Bounding H² instead of H: seven Pauli strings on five qubits

Each site has a spin ½ with Pauli matrices X, Y, Z, and a string is a product of these. Enclose the lowest eigenvalue E₀ of
  (a) H = −2Z₄ + X₁X₂ − Y₁X₄ − Z₂Z₃ + Z₄Y₅ + 2Z₁X₂X₃ − Z₁X₃Z₅
  (b) H = Z₄ + X₁X₂ − Y₁X₄ − Z₂Z₃ − Z₄Y₅ − Z₁X₂X₃ − Z₁X₃Z₅

Bounds are rounded outwards (lower ones down, upper ones up). Percentages come from the rounded numbers as printed.

(a) A sum Σ aP of mutually anticommuting strings squares to Σ a², so it is at least −√(Σ a²). Splitting the terms into such groups,
  X₁X₂ + 2Z₁X₂X₃ − Y₁X₄ ≥ −√(1 + 4 + 1) = −√6
  −Z₁X₃Z₅ + Z₄Y₅ ≥ −√(1 + 1) = −√2
  −Z₂Z₃ − 2Z₄ ≥ −3 (term by term)
and E₀ ≥ −3 − √2 − √6 ≥ −6.8638.

In H², only commuting pairs leave cross terms:
  2(−2Z₄)(X₁X₂) = −4X₁X₂Z₄
  2(−2Z₄)(−Z₂Z₃) = 4Z₂Z₃Z₄
  2(−2Z₄)(Z₄Y₅) = −4Y₅
  2(−2Z₄)(2Z₁X₂X₃) = −8Z₁X₂X₃Z₄
  2(−2Z₄)(−Z₁X₃Z₅) = 4Z₁X₃Z₄Z₅
  2(X₁X₂)(Z₄Y₅) = 2X₁X₂Z₄Y₅
  2(−Y₁X₄)(−Z₂Z₃) = 2Y₁Z₂Z₃X₄
  2(−Z₂Z₃)(Z₄Y₅) = −2Z₂Z₃Z₄Y₅
  2(−Z₂Z₃)(2Z₁X₂X₃) = 4Z₁Y₂Y₃
  2(Z₄Y₅)(2Z₁X₂X₃) = 4Z₁X₂X₃Z₄Y₅
  2(2Z₁X₂X₃)(−Z₁X₃Z₅) = −4X₂Z₅
So H² = 13 − 4X₁X₂Z₄ + 4Z₂Z₃Z₄ − 4Y₅ − 8Z₁X₂X₃Z₄ + 4Z₁X₃Z₄Z₅ + 2X₁X₂Z₄Y₅ + 2Y₁Z₂Z₃X₄ − 2Z₂Z₃Z₄Y₅ + 4Z₁Y₂Y₃ + 4Z₁X₂X₃Z₄Y₅ − 4X₂Z₅.

Grouping again,
  2Y₁Z₂Z₃X₄ + 4Z₂Z₃Z₄ − 4X₂Z₅ + 2X₁X₂Z₄Y₅ ≤ √(4 + 16 + 16 + 4) = 2√10
  −4X₁X₂Z₄ − 8Z₁X₂X₃Z₄ ≤ √(16 + 64) = 4√5
  4Z₁X₃Z₄Z₅ − 4Y₅ ≤ √(16 + 16) = 4√2
  4Z₁Y₂Y₃ + 4Z₁X₂X₃Z₄Y₅ − 2Z₂Z₃Z₄Y₅ ≤ 10 (term by term)
Thus H² ≤ 23 + 4√2 + 4√5 + 2√10 and E₀ ≥ −6.6277.

For an upper bound, start from the uniform mixture with Z₁X₂X₃ = Y₅ = −1, Z₂Z₃ = Z₄ = 1. With c = cos θ and s = sin θ, U = exp(iθG/2) has U†PU = cP + i·sPG if P anticommutes with G. Apply U in turn for
  G = Z₁X₃Z₄X₅, c₁ = 15/17, s₁ = 8/17
  G = Y₁X₃, c₂ = 24/25, s₂ = −7/25
  G = Y₁Y₄, c₃ = 40/41, s₃ = −9/41
Only products of the fixed strings have nonzero means in the starting state, so ⟨Z₄⟩ = c₃ = 40/41, ⟨X₁X₂⟩ = s₂c₃ = −56/205, ⟨Y₁X₄⟩ = −s₃ = 9/41, ⟨Z₂Z₃⟩ = c₁c₂ = 72/85, ⟨Z₄Y₅⟩ = −c₁c₃ = −600/697, ⟨Z₁X₂X₃⟩ = −c₂c₃ = −192/205, ⟨Z₁X₃Z₅⟩ = s₁c₂c₃ = 1536/3485. This gives ⟨H⟩ = −2·(40/41) − 56/205 − 9/41 − 72/85 − 600/697 + 2·(−192/205) − 1536/3485 ≤ −6.4657.

Hence −6.6277 ≤ E₀ ≤ −6.4657, a gap of 2.5% of the trial energy's depth below the spectrum's mean (at 0). Numerically (uncertified) E₀ ≈ −6.4762, so the lower bound has 94% of the slack.

(b) Grouping the terms,
  X₁X₂ − Z₁X₂X₃ ≥ −√(1 + 1) = −√2
  −Y₁X₄ − Z₁X₃Z₅ − Z₄Y₅ ≥ −√(1 + 1 + 1) = −√3
  −Z₂Z₃ + Z₄ ≥ −2 (term by term)
and E₀ ≥ −2 − √2 − √3 ≥ −5.1463.

The cross terms are
  2(Z₄)(X₁X₂) = 2X₁X₂Z₄
  2(Z₄)(−Z₂Z₃) = −2Z₂Z₃Z₄
  2(Z₄)(−Z₄Y₅) = −2Y₅
  2(Z₄)(−Z₁X₂X₃) = −2Z₁X₂X₃Z₄
  2(Z₄)(−Z₁X₃Z₅) = −2Z₁X₃Z₄Z₅
  2(X₁X₂)(−Z₄Y₅) = −2X₁X₂Z₄Y₅
  2(−Y₁X₄)(−Z₂Z₃) = 2Y₁Z₂Z₃X₄
  2(−Z₂Z₃)(−Z₄Y₅) = 2Z₂Z₃Z₄Y₅
  2(−Z₂Z₃)(−Z₁X₂X₃) = −2Z₁Y₂Y₃
  2(−Z₄Y₅)(−Z₁X₂X₃) = 2Z₁X₂X₃Z₄Y₅
  2(−Z₁X₂X₃)(−Z₁X₃Z₅) = 2X₂Z₅
So H² = 7 + 2X₁X₂Z₄ − 2Z₂Z₃Z₄ − 2Y₅ − 2Z₁X₂X₃Z₄ − 2Z₁X₃Z₄Z₅ − 2X₁X₂Z₄Y₅ + 2Y₁Z₂Z₃X₄ + 2Z₂Z₃Z₄Y₅ − 2Z₁Y₂Y₃ + 2Z₁X₂X₃Z₄Y₅ + 2X₂Z₅.

Grouping again,
  2Y₁Z₂Z₃X₄ + 2X₁X₂Z₄ − 2Z₂Z₃Z₄ − 2Z₁X₃Z₄Z₅ ≤ √(4 + 4 + 4 + 4) = 4
  2X₂Z₅ − 2X₁X₂Z₄Y₅ + 2Z₁X₂X₃Z₄Y₅ ≤ √(4 + 4 + 4) = 2√3
  −2Z₁Y₂Y₃ − 2Z₁X₂X₃Z₄ − 2Y₅ + 2Z₂Z₃Z₄Y₅ ≤ 8 (term by term)
Thus H² ≤ 19 + 2√3 and E₀ ≥ −4.7397.

For an upper bound, start from the uniform mixture with Z₁X₂X₃ = Z₂Z₃ = 1, Z₄ = Y₅ = −1. Apply U in turn for
  G = Y₁X₃, c₁ = 15/17, s₁ = 8/17
  G = Z₁X₃Z₄X₅, c₂ = 12/13, s₂ = −5/13
  G = Y₁Y₄, c₃ = 24/25, s₃ = 7/25
Then ⟨Z₄⟩ = −c₃ = −24/25, ⟨X₁X₂⟩ = −s₁c₂c₃ = −2304/5525, ⟨Y₁X₄⟩ = s₃ = 7/25, ⟨Z₂Z₃⟩ = c₁c₂ = 180/221, ⟨Z₄Y₅⟩ = c₂c₃ = 288/325, ⟨Z₁X₂X₃⟩ = c₁c₃ = 72/85, ⟨Z₁X₃Z₅⟩ = −s₂c₃ = 24/65. This gives ⟨H⟩ = −24/25 − 2304/5525 − 7/25 − 180/221 − 288/325 − 72/85 − 24/65 ≤ −4.5739.

Hence −4.7397 ≤ E₀ ≤ −4.5739, a gap of 3.6% of the trial energy's depth below the spectrum's mean (at 0). Numerically E₀ ≈ −4.5890, so the lower bound has 91% of the slack.